A one-dimensional cluster ABC with contact forces

The real line holds one particle A of mass 1, one particle B of mass 1 and one particle C of mass 5. H = Σpᵢ²/2mᵢ + Σgᵢⱼδ(xᵢ − xⱼ) over three pairs (ħ = 1), where g(AB) = −2, g(AC) = −2 and g(BC) = −1. Is ABC stable, and where is the bottom E of its spectrum?

Decimal bounds, including those on the margin of stability, are rounded outwards (lower ones down, upper ones up). Percentages come from the printed bounds.

A pair of reduced mass μ has the cusp exp(−κ|x|), with κ = −μg: κ(AB) = 2 × 1/2 = 1, κ(AC) = 2 × 5/6 = 5/3 and κ(BC) = 1 × 5/6 = 5/6. So AB is bound at −½ × 1 × 2 = −1, AC is bound at −½ × 5/3 × 2 = −5/3 and BC is bound at −½ × 5/6 × 1 = −5/12.

Hall–Post: the internal kinetic energy is the sum of the pairs' relative ones with weights (mᵢ + mⱼ)/7, and each weight divides that pair's energy. That gives E ≥ −1/(2/7) − (5/3)/(6/7) − (5/12)/(6/7) = −427/72 ≥ −5.9306.

Barta: E is at least the least Hψ/ψ of any positive ψ. The product ψ of the three cusps cancels every δ, and decays in each gap at the rate a = Σκ of the pairs spanning it. With vᵢ = −∂ᵢ ln ψ/mᵢ, the three orderings up to reflection have
ordering | a | v | Hψ/ψ = −Σ½mv² | probability
ABC | 8/3, 5/2 | −8/3, 1/6, 1/2 | −32/9 − 1/72 − 5/8 = −151/36 | 11/42
ACB | 8/3, 11/6 | −8/3, 1/6, 11/6 | −32/9 − 5/72 − 121/72 = −191/36 | 5/14
BAC | 11/6, 5/2 | −11/6, −2/3, 1/2 | −121/72 − 2/9 − 5/8 = −91/36 | 8/21
The least value, in ACB, proves E ≥ −191/36 ≥ −5.3056. The probabilities go as 1/Πa, and averaging gives E ≤ −997/252 ≤ −3.9563.

The v need not be a gradient. Squaring ∂ᵢ + mᵢvᵢ proves E ≥ −max Σ½mv² whenever the separation speeds of two neighbours, before and after their exchange, add up to at least −2g: 4 for AB, 4 for AC and 2 for BC. The optimum rounds to this, with v reversed and negated in mirror images.
ordering | v | Σ½mv²
ABC | −2.61, 0.02, 0.52 | 4.08225
ACB | −2.31, 0.14, 1.64 | 4.06185
BAC | −2.28, −0.91, 0.64 | 4.03725
In ACB, for instance, AC has 2.45 + 1.55 = 4 with CAB and CB has 1.5 + 0.5 = 2 with ABC. Hence E ≥ −4.08225.

For an upper bound, let the rate in a gap depend freely on the two groups that it separates: a = 2.5 for A–BC, 1.9 for B–AC and 2.7 for C–AB.
ordering | probability | v | Σ½mv² | contacts Σga
ABC | 0.2676 | −2.5, −0.2, 0.54 | 3.874 | −5 − 2.7 = −7.7
ACB | 0.3803 | −2.5, 0.12, 1.9 | 4.966 | −5 − 1.9 = −6.9
BAC | 0.3521 | −1.9, −0.8, 0.54 | 2.854 | −3.8 − 5.4 = −9.2
The unrounded entries give E ≤ −3.9938, and sums of 3, 8 and 24 such functions give −4.0034, −4.0175 and −4.0196 (0.49 s).

Against E ≤ −4.0196, relative gaps are 48% for Hall–Post, 32% for Barta and 1.0% for the unrounded v, whose bound is −4.0598 (8 ms). Uncertified, the optimum's multipliers (and the trial state) give probability 0.424 (0.400) to ACB, 0.307 (0.336) to BAC and 0.269 (0.264) to ABC, while ⟨δ⟩ is 1.40 (1.37) for AB, 1.96 (1.93) for AC and 1.39 (1.43) for BC.

Thresholds are −5/3 for B + AC, −1 for C + AB and −5/12 for A + BC. So ABC is stable, by at least 2.3529 and at most 2.3932, against B + AC.